Which parts of the repulsion open the window

Example 1: peroxynitrous acid, in the valence orbitals of 6-31G

Peroxynitrous acid (HNO₃, SMILES OON=O, with its heavy atoms numbered from the left). Its nuclei are fixed at these points, in Å:
O1 0.492 −1.469 0
O2 −0.639 −0.393 0
N −0.453 0.806 0
O4 0.546 1.442 0
H −0.015 −2.286 0
We keep 24 electrons in 17 localized RHF/6-31G valence orbitals, freeze 8 core electrons and leave out everything beyond the span of the intrinsic atomic orbitals (built on a minimal ANO-RCC basis). They are 12 filled and 5 empty valence.

H is the Hamiltonian in these orbitals, defined by its integrals rounded to doubles, and E₀ is its lowest singlet energy, in this finite basis and not the continuum. Energies are in millihartree, measured from the Hartree–Fock energy, rounded to −279.20872 hartree. Hartree–Fock means the solution that our iterations reach, which need not be the lowest. Bounds are proved, rounding errors included, and other numbers are only computed. The bounds are rounded outwards, and the windows between them come from the printed numbers. A solve can stop short of its optimum, usually by under 0.1 millihartree, so two solves of the same program can differ slightly.

A lower bound L comes from a semidefinite program that writes H − L as a sum of squares, plus terms that vanish at this electron number and spin. The P, Q and G conditions supply the squares O†O in which O is a sum of terms a_p a_q (P), of terms a†_p a†_q (Q), or of terms a†_p a_q and a constant (G). The T2′ condition supplies (C + u)†(C + u) + (C + v)(C + v)†, whose three-body parts cancel. Here C is a sum of cubic terms a†_p a_q a_r, and u and v are sums of single annihilators. The T1 condition supplies C†C + CC† with C a sum of terms a_p a_q a_r. For a singlet, T1 and T2′ each split by the spin of C, into a doublet and a quartet part. The quartet part of T2′ has no u or v, so it is plain T2. The dual program minimizes the energy over one- and two-electron density matrices that give the vanishing terms a zero mean and no allowed square a negative one. No real state need have these relaxed density matrices. A square's mean is a quadratic form in its coefficients, so each condition says that this form's matrix has no negative eigenvalue. To write it, we normal-order the terms with respect to Hartree–Fock, and count distinct products of spin-orbital operators as orthonormal.

In the tables of lower bounds, each row adds its own conditions to P, Q and G. T2′ there means its doublet part. Some rows restrict the index triples pqr of C, but not u and v. Occupied means filled in Hartree–Fock. Before the bound comes the lowest eigenvalue of the added matrix at the relaxed density matrices of P, Q and G, in thousandths. A negative eigenvalue is a violation, and any above −0.05 is shown as 0. Upper bounds come from selected-CI trial states of up to about a million determinants. For each state we try two or more choices of orbitals and starting point, suggested by a rough solve with the whole T2′ doublet, and keep the most promising. The number in brackets after each upper bound is the state's second-order perturbation correction, which estimates how far the bound is from the truth, unless the search has missed a lower state. Where a second-order correction has too many terms to sum, we estimate it from a random sample of them.

Write H as its Hartree–Fock energy plus F + V, where F is the Fock operator and V the repulsion, both normal-ordered with respect to Hartree–Fock. Without V the lower bound would be exact: the orbital energies have a gap of 567, and for any chemical potential μ in that gap, F − μ(N̂ − N) is a sum of squares, where N̂ counts the electrons and N is their number. To see what makes it inexact we now alter H, and let E₀ be the lowest singlet energy of each altered Hamiltonian.

First we replace V by λV, to see how fast each window opens. Second order (MP2) gives E₀ ≈ −208.3 λ². From the second table on, the exponent is the power of λ that the window follows since the table before, wherever both windows exceed 0.02.

At λ = 0.3, second order gives −18.7, and E₀ ≤ −19.436 (0.00).
conditions | T2′ triples | lowest eigenvalue | E₀ ≥ | window
P, Q and G alone | 0 | – | −21.839 | 2.403
T1 | – | −0.6 | −21.224 | 1.788
T2′ with q or r occupied | 4488 | −1.1 | −19.587 | 0.151
T2′ in full | 4913 | −1.4 | −19.451 | 0.015

At λ = 0.6, second order gives −75.0, and E₀ ≤ −82.261 (0.00).
conditions | T2′ triples | lowest eigenvalue | E₀ ≥ | window | exponent
P, Q and G alone | 0 | – | −93.854 | 11.593 | 2.3
T1 | – | −2.9 | −91.246 | 8.985 | 2.3
T2′ with q or r occupied | 4488 | −5.1 | −83.531 | 1.270 | 3.1
T2′ in full | 4913 | −7.0 | −82.516 | 0.255 | –

At λ = 0.7, second order gives −102.1, and E₀ ≤ −114.731 (0.00).
conditions | T2′ triples | lowest eigenvalue | E₀ ≥ | window | exponent
P, Q and G alone | 0 | – | −131.876 | 17.145 | 2.5
T1 | – | −4.4 | −128.224 | 13.493 | 2.6
T2′ with q or r occupied | 4488 | −7.5 | −116.941 | 2.210 | 3.6
T2′ in full | 4913 | −10.2 | −115.255 | 0.524 | 4.7

At λ = 1, second order gives −208.3, and E₀ ≤ −258.865 (−0.05).
conditions | T2′ triples | lowest eigenvalue | E₀ ≥ | window | exponent
P, Q and G alone | 0 | – | −306.765 | 47.900 | 2.9
T1 | – | −13.2 | −298.762 | 39.897 | 3.0
T2′ with q or r occupied | 4488 | −21.6 | −268.912 | 10.047 | 4.2
T2′ in full | 4913 | −31.0 | −262.195 | 3.330 | 5.2

At λ = 1.25, second order gives −325.5, and E₀ ≤ −472.822 (−0.40).
conditions | T2′ triples | lowest eigenvalue | E₀ ≥ | window | exponent
P, Q and G alone | 0 | – | −572.638 | 99.816 | 3.3
T1 | – | −23.3 | −560.948 | 88.126 | 3.6
T2′ with q or r occupied | 4488 | −53.4 | −505.698 | 32.876 | 5.3
T2′ in full | 4913 | −63.4 | −486.922 | 14.100 | 6.5

Now we go back to the true F and V, but keep only some classes of V's terms. The class (pq|rs) holds the terms that move one electron from q to p and another from s to r, and their adjoints, where f is a filled orbital and e an empty one.
- (fe|fe): double excitations.
- (fe|ef): exchange between a hole and a particle.
- (ff|ee): attraction between a hole and a particle.
- (ff|ff): scattering of two holes.
- (ee|ee): scattering of two particles.
- (ff|fe): a hole making a particle–hole pair.
- (ee|fe): a particle making a particle–hole pair.
We start from the double excitations alone. Each round tries adding each other class, and keeps the addition that leaves the narrowest T2′ window. We never keep the attraction without both kinds of scattering, which balance it. Before each result we give the first-order change in energy, from the previous trial state. The count of electrons is for the new trial state.

Round 1.
added | first-order change | electrons in empty orbitals | E₀ ≤ | with P, Q and G, ≥ | window | lowest T2′ eigenvalue | with T2′, ≥ | window
nothing, so (fe|fe) alone | – | 0.186 | −203.38 (0.00) | −232.54 | 29.16 | −14.2 | −203.43 | 0.05
(fe|ef) | 82.7 | 0.098 | −147.03 (0.00) | −165.45 | 18.42 | −8.3 | −147.24 | 0.21
(ff|ee), (ff|ff) and (ee|ee) | −100.1 | 0.817 | −419.94 (−0.02) | −539.99 | 120.05 | −105.3 | −426.73 | 6.79
(ff|ff) | 64.9 | 0.107 | −156.44 (0.00) | −165.06 | 8.62 | −2.9 | −157.47 | 1.03
(ee|ee) | 58.3 | 0.111 | −160.32 (0.00) | −170.23 | 9.91 | −3.3 | −161.53 | 1.21
(ff|fe) | 0.0 | 0.228 | −218.03 (−0.01) | −271.14 | 53.11 | −28.7 | −219.83 | 1.80
(ee|fe) | 0.0 | 0.209 | −211.56 (−0.01) | −254.57 | 43.01 | −23.0 | −212.40 | 0.84
We add (fe|ef).

Round 2.
added | first-order change | electrons in empty orbitals | E₀ ≤ | with P, Q and G, ≥ | window | lowest T2′ eigenvalue | with T2′, ≥ | window
(ff|ee), (ff|ff) and (ee|ee) | −51.7 | 0.277 | −235.03 (0.00) | −278.20 | 43.17 | −33.1 | −237.54 | 2.51
(ff|ff) | 35.5 | 0.063 | −119.72 (0.00) | −125.61 | 5.89 | −2.0 | −120.14 | 0.42
(ee|ee) | 31.0 | 0.066 | −122.50 (0.00) | −129.03 | 6.53 | −2.2 | −122.96 | 0.46
(ff|fe) | 0.0 | 0.110 | −152.51 (0.00) | −180.09 | 27.58 | −13.1 | −153.23 | 0.72
(ee|fe) | 0.0 | 0.106 | −150.37 (0.00) | −174.30 | 23.93 | −10.9 | −150.92 | 0.55
We add (ff|ff).

Round 3.
added | first-order change | electrons in empty orbitals | E₀ ≤ | with P, Q and G, ≥ | window | lowest T2′ eigenvalue | with T2′, ≥ | window
(ff|ee) and (ee|ee) | −56.0 | 0.277 | −235.03 (0.00) | −278.20 | 43.17 | −33.1 | −237.54 | 2.51
(ee|ee) | 19.0 | 0.046 | −103.67 (0.00) | −106.42 | 2.75 | −1.0 | −104.11 | 0.44
(ff|fe) | 0.0 | 0.068 | −122.57 (0.00) | −130.05 | 7.48 | −2.4 | −123.21 | 0.64
(ee|fe) | 0.0 | 0.066 | −121.53 (0.00) | −129.19 | 7.66 | −2.5 | −122.13 | 0.60
We add (ee|ee).

Round 4.
added | first-order change | electrons in empty orbitals | E₀ ≤ | with P, Q and G, ≥ | window | lowest T2′ eigenvalue | with T2′, ≥ | window
(ff|ee) | −55.2 | 0.277 | −235.03 (0.00) | −278.20 | 43.17 | −33.1 | −237.54 | 2.51
(ff|fe) | 0.0 | 0.049 | −105.53 (0.00) | −109.25 | 3.72 | −1.2 | −106.19 | 0.66
(ee|fe) | 0.0 | 0.048 | −104.82 (0.00) | −108.40 | 3.58 | −1.2 | −105.41 | 0.59
We add (ee|fe).

Example 2: propadienone with its C1–C2 bond stretched to 2.45 Å, in the valence orbitals of 6-31G

The definitions and methods carry over from above, with every symbol now referring to this example.

Propadienone (C₃H₂O, SMILES C=C=C=O, with its heavy atoms numbered from the left), with its C1–C2 bond stretched from 1.31 to 2.45 Å. Its nuclei are fixed at these points, in Å:
C1 −0.195 −2.644 0
C2 0.23 −0.231 0
C3 0.01 1.022 0
O 0.038 2.192 0
H5 0.621 −3.352 0
H6 −1.194 −3.065 0
We keep 20 electrons in 18 localized RHF/6-31G valence orbitals, freeze 8 core electrons and leave out everything beyond the span of the intrinsic atomic orbitals (built on a minimal ANO-RCC basis). They are 10 filled and 8 empty valence.

Energies are in millihartree, measured from the Hartree–Fock energy, rounded to −189.06975 hartree.

In the tables of lower bounds, each row adds its own conditions to P, Q and G. Before the bound comes the lowest eigenvalue of the added matrix at the relaxed density matrices of P, Q and G (in the last row, of T1 and the T2 quartet at those of T2′), in thousandths.

Write H as its Hartree–Fock energy plus F + V, where F is the Fock operator and V the repulsion, both normal-ordered with respect to Hartree–Fock. Without V the lower bound would be exact: the orbital energies have a gap of 224, and for any chemical potential μ in that gap, F − μ(N̂ − N) is a sum of squares, where N̂ counts the electrons and N is their number.

First we replace V by λV, to see how fast each window opens. Second order (MP2) gives E₀ ≈ −360.9 λ².

At λ = 0.3, second order gives −32.5, and E₀ ≤ −32.369 (0.00).
conditions | T2′ triples | lowest eigenvalue | E₀ ≥ | window
P, Q and G alone | 0 | – | −39.028 | 6.659
T1 | – | −1.7 | −35.860 | 3.491
T2′ with p occupied | 3240 | −3.2 | −34.465 | 2.096
T2′ in full | 5832 | −4.1 | −32.427 | 0.058
T2′, T1 and the T2 quartet | – | 0 | −32.427 | 0.058

At λ = 0.5, second order gives −90.2, and E₀ ≤ −91.062 (−0.01).
conditions | T2′ triples | lowest eigenvalue | E₀ ≥ | window | exponent
P, Q and G alone | 0 | – | −112.038 | 20.976 | 2.2
T1 | – | −5.4 | −102.473 | 11.411 | 2.3
T2′ with p occupied | 3240 | −10.4 | −99.144 | 8.082 | 2.6
T2′ in full | 5832 | −13.2 | −91.576 | 0.514 | 4.3
T2′, T1 and the T2 quartet | – | 0 | −91.576 | 0.514 | 4.3

At λ = 0.7, second order gives −176.8, and E₀ ≤ −183.439 (−0.09).
conditions | T2′ triples | lowest eigenvalue | E₀ ≥ | window | exponent
P, Q and G alone | 0 | – | −230.279 | 46.840 | 2.4
T1 | – | −13.1 | −210.047 | 26.608 | 2.5
T2′ with p occupied | 3240 | −24.5 | −204.737 | 21.298 | 2.9
T2′ in full | 5832 | −31.0 | −185.633 | 2.194 | 4.3
T2′, T1 and the T2 quartet | – | 0 | −185.633 | 2.194 | 4.3

At λ = 1, second order gives −360.9, and E₀ ≤ −405.606 (−1.2).
conditions | T2′ triples | lowest eigenvalue | E₀ ≥ | window | exponent
P, Q and G alone | 0 | – | −520.640 | 115.034 | 2.5
T1 | – | −37.7 | −473.968 | 68.362 | 2.6
T2′ with p occupied | 3240 | −59.4 | −473.227 | 67.621 | 3.2
T2′ in full | 5832 | −89.3 | −415.699 | 10.093 | 4.3
T2′, T1 and the T2 quartet | – | −1.1 | −415.696 | 10.090 | 4.3

At λ = 1.25, second order gives −563.9, and E₀ ≤ −726.909 (−2.7).
conditions | T2′ triples | lowest eigenvalue | E₀ ≥ | window | exponent
P, Q and G alone | 0 | – | −894.629 | 167.720 | 1.7
T1 | – | −63.6 | −829.640 | 102.731 | 1.8
T2′ with p occupied | 3240 | −86.8 | −832.640 | 105.731 | 2.0
T2′ in full | 5832 | −147.1 | −747.168 | 20.259 | 3.1
T2′, T1 and the T2 quartet | – | −4.1 | −746.729 | 19.820 | 3.0

Now we go back to the true F and V, but keep only some classes of V's terms.
We start from the double excitations alone.

Round 1.
added | first-order change | electrons in empty orbitals | E₀ ≤ | with P, Q and G, ≥ | window | lowest T2′ eigenvalue | with T2′, ≥ | window
nothing, so (fe|fe) alone | – | 0.513 | −332.70 (−0.13) | −420.12 | 87.42 | −61.6 | −333.24 | 0.54
(fe|ef) | 226.8 | 0.189 | −204.55 (−0.02) | −246.38 | 41.83 | −17.9 | −205.31 | 0.76
(ff|ee), (ff|ff) and (ee|ee) | −217.9 | 2.589 | −890.15 (−2.4) | −1228.42 | 338.27 | −417.8 | −919.10 | 28.95
(ff|ff) | 134.2 | 0.263 | −245.58 (−0.02) | −271.21 | 25.63 | −14.2 | −249.78 | 4.20
(ee|ee) | 140.0 | 0.254 | −244.23 (−0.02) | −270.87 | 26.64 | −12.0 | −248.66 | 4.43
(ff|fe) | 0.0 | 0.640 | −364.16 (−0.58) | −551.87 | 187.71 | −141.2 | −375.09 | 10.93
(ee|fe) | 0.0 | 0.664 | −364.43 (−0.60) | −539.12 | 174.69 | −126.7 | −375.26 | 10.83
We add (fe|ef).

Round 2.
added | first-order change | electrons in empty orbitals | E₀ ≤ | with P, Q and G, ≥ | window | lowest T2′ eigenvalue | with T2′, ≥ | window
(ff|ee), (ff|ff) and (ee|ee) | −80.1 | 0.916 | −369.36 (−0.24) | −473.02 | 103.66 | −66.3 | −376.80 | 7.44
(ff|ff) | 49.5 | 0.119 | −167.27 (−0.01) | −180.84 | 13.57 | −4.1 | −168.56 | 1.29
(ee|ee) | 49.0 | 0.118 | −167.72 (−0.01) | −182.04 | 14.32 | −4.1 | −169.06 | 1.34
(ff|fe) | 0.0 | 0.212 | −213.09 (−0.09) | −277.19 | 64.10 | −27.1 | −215.49 | 2.40
(ee|fe) | 0.0 | 0.210 | −211.64 (−0.08) | −272.16 | 60.52 | −26.5 | −214.02 | 2.38
We add (ff|ff).

Round 3.
added | first-order change | electrons in empty orbitals | E₀ ≤ | with P, Q and G, ≥ | window | lowest T2′ eigenvalue | with T2′, ≥ | window
(ff|ee) and (ee|ee) | −81.6 | 0.916 | −369.36 (−0.24) | −473.02 | 103.66 | −66.3 | −376.80 | 7.44
(ee|ee) | 29.0 | 0.085 | −143.28 (0.00) | −149.16 | 5.88 | −1.7 | −144.48 | 1.20
(ff|fe) | 0.0 | 0.128 | −171.62 (−0.02) | −188.72 | 17.10 | −4.8 | −173.56 | 1.94
(ee|fe) | 0.0 | 0.127 | −171.05 (−0.02) | −189.77 | 18.72 | −5.3 | −173.15 | 2.10
We add (ee|ee).

Example 3: ethynol with its C2–C1–H4 angle at 115°, in the valence orbitals of 6-31G

The definitions and methods carry over from above, with every symbol now referring to this example.

Ethynol (C₂H₂O, SMILES C#CO, with its heavy atoms numbered from the left), with its C2–C1–H4 angle set to 115°. Its nuclei are fixed at these points, in Å:
C1 −0.333 1.304 0
C2 −0.018 0.151 0
O 0.279 −1.12 0
H4 −1.363 1.48 0
H5 1.234 −1.251 0
We keep 16 electrons in 14 localized RHF/6-31G valence orbitals, freeze 6 core electrons and leave out everything beyond the span of the intrinsic atomic orbitals (built on a minimal ANO-RCC basis). They are 8 filled and 6 empty valence.

Energies are in millihartree, measured from the Hartree–Fock energy, rounded to −151.54561 hartree.

In the tables of lower bounds, each row adds its own conditions to P, Q and G. Before the bound comes the lowest eigenvalue of the added matrix at the relaxed density matrices of P, Q and G (in the last row, of T1 and the T2 quartet at those of T2′), in thousandths.

Write H as its Hartree–Fock energy plus F + V, where F is the Fock operator and V the repulsion, both normal-ordered with respect to Hartree–Fock. Without V the lower bound would be exact: the orbital energies have a gap of 581, and for any chemical potential μ in that gap, F − μ(N̂ − N) is a sum of squares, where N̂ counts the electrons and N is their number.

First we replace V by λV, to see how fast each window opens. Second order (MP2) gives E₀ ≈ −166.8 λ².

At λ = 0.4, second order gives −26.7, and E₀ ≤ −27.717 (0.00).
conditions | T2′ triples | lowest eigenvalue | E₀ ≥ | window
P, Q and G alone | 0 | – | −32.371 | 4.654
T2 quartet | – | −1.0 | −29.557 | 1.840
T2′ with p occupied | 1568 | −2.1 | −28.623 | 0.906
T2′ in full | 2744 | −2.7 | −27.746 | 0.029
T2′, T1 and the T2 quartet | – | 0 | −27.746 | 0.029

At λ = 0.5, second order gives −41.7, and E₀ ≤ −43.893 (0.00).
conditions | T2′ triples | lowest eigenvalue | E₀ ≥ | window | exponent
P, Q and G alone | 0 | – | −51.540 | 7.647 | 2.2
T2 quartet | – | −1.7 | −47.075 | 3.182 | 2.5
T2′ with p occupied | 1568 | −3.6 | −45.541 | 1.648 | 2.7
T2′ in full | 2744 | −4.5 | −43.967 | 0.074 | 4.2
T2′, T1 and the T2 quartet | – | 0 | −43.967 | 0.074 | 4.2

At λ = 0.8, second order gives −106.8, and E₀ ≤ −118.502 (0.00).
conditions | T2′ triples | lowest eigenvalue | E₀ ≥ | window | exponent
P, Q and G alone | 0 | – | −142.036 | 23.534 | 2.4
T2 quartet | – | −5.8 | −129.923 | 11.421 | 2.7
T2′ with p occupied | 1568 | −11.4 | −125.361 | 6.859 | 3.0
T2′ in full | 2744 | −14.5 | −119.123 | 0.621 | 4.5
T2′, T1 and the T2 quartet | – | 0 | −119.123 | 0.621 | 4.5

At λ = 1, second order gives −166.8, and E₀ ≤ −194.627 (0.00).
conditions | T2′ triples | lowest eigenvalue | E₀ ≥ | window | exponent
P, Q and G alone | 0 | – | −237.202 | 42.575 | 2.7
T2 quartet | – | −11.1 | −217.592 | 22.965 | 3.1
T2′ with p occupied | 1568 | −20.9 | −209.629 | 15.002 | 3.5
T2′ in full | 2744 | −28.4 | −196.469 | 1.842 | 4.9
T2′, T1 and the T2 quartet | – | 0 | −196.469 | 1.842 | 4.9

At λ = 1.4, second order gives −326.9, and E₀ ≤ −448.699 (−0.04).
conditions | T2′ triples | lowest eigenvalue | E₀ ≥ | window | exponent
P, Q and G alone | 0 | – | −560.860 | 112.161 | 2.9
T2 quartet | – | −27.6 | −525.825 | 77.126 | 3.6
T2′ with p occupied | 1568 | −55.4 | −505.011 | 56.312 | 3.9
T2′ in full | 2744 | −97.4 | −459.680 | 10.981 | 5.3
T2′, T1 and the T2 quartet | – | −0.3 | −459.680 | 10.981 | 5.3

Now we go back to the true F and V, but keep only some classes of V's terms.
We start from the double excitations alone.

Round 1.
added | first-order change | electrons in empty orbitals | E₀ ≤ | with P, Q and G, ≥ | window | lowest T2′ eigenvalue | with T2′, ≥ | window
nothing, so (fe|fe) alone | – | 0.164 | −165.51 (0.00) | −194.68 | 29.17 | −13.5 | −165.56 | 0.05
(fe|ef) | 79.4 | 0.078 | −115.49 (0.00) | −134.57 | 19.08 | −7.9 | −115.65 | 0.16
(ff|ee), (ff|ff) and (ee|ee) | −90.6 | 0.963 | −389.33 (0.00) | −505.22 | 115.89 | −145.0 | −393.12 | 3.79
(ff|ff) | 49.0 | 0.097 | −129.52 (0.00) | −138.30 | 8.78 | −2.4 | −130.43 | 0.91
(ee|ee) | 47.4 | 0.097 | −130.67 (0.00) | −139.20 | 8.53 | −2.5 | −131.67 | 1.00
(ff|fe) | 0.0 | 0.186 | −173.11 (0.00) | −217.28 | 44.17 | −20.7 | −173.81 | 0.70
(ee|fe) | 0.0 | 0.177 | −170.01 (0.00) | −211.32 | 41.31 | −21.1 | −170.52 | 0.51
We add (fe|ef).

Round 2.
added | first-order change | electrons in empty orbitals | E₀ ≤ | with P, Q and G, ≥ | window | lowest T2′ eigenvalue | with T2′, ≥ | window
(ff|ee), (ff|ff) and (ee|ee) | −42.4 | 0.230 | −188.07 (0.00) | −227.72 | 39.65 | −26.1 | −189.60 | 1.53
(ff|ff) | 24.2 | 0.052 | −96.24 (0.00) | −102.35 | 6.11 | −1.6 | −96.58 | 0.34
(ee|ee) | 22.6 | 0.053 | −97.27 (0.00) | −103.19 | 5.92 | −1.7 | −97.64 | 0.37
(ff|fe) | 0.0 | 0.084 | −118.30 (0.00) | −143.40 | 25.10 | −9.6 | −118.72 | 0.42
(ee|fe) | 0.0 | 0.081 | −117.12 (0.00) | −141.15 | 24.03 | −9.4 | −117.50 | 0.38
We add (ff|ff).

Round 3.
added | first-order change | electrons in empty orbitals | E₀ ≤ | with P, Q and G, ≥ | window | lowest T2′ eigenvalue | with T2′, ≥ | window
(ff|ee) and (ee|ee) | −44.8 | 0.230 | −188.07 (0.00) | −227.72 | 39.65 | −26.1 | −189.60 | 1.53
(ee|ee) | 14.6 | 0.039 | −83.75 (0.00) | −86.31 | 2.56 | −0.7 | −84.10 | 0.35
(ff|fe) | 0.0 | 0.055 | −97.80 (0.00) | −104.91 | 7.11 | −1.8 | −98.27 | 0.47
(ee|fe) | 0.0 | 0.054 | −97.15 (0.00) | −104.60 | 7.45 | −1.9 | −97.62 | 0.47
We add (ee|ee).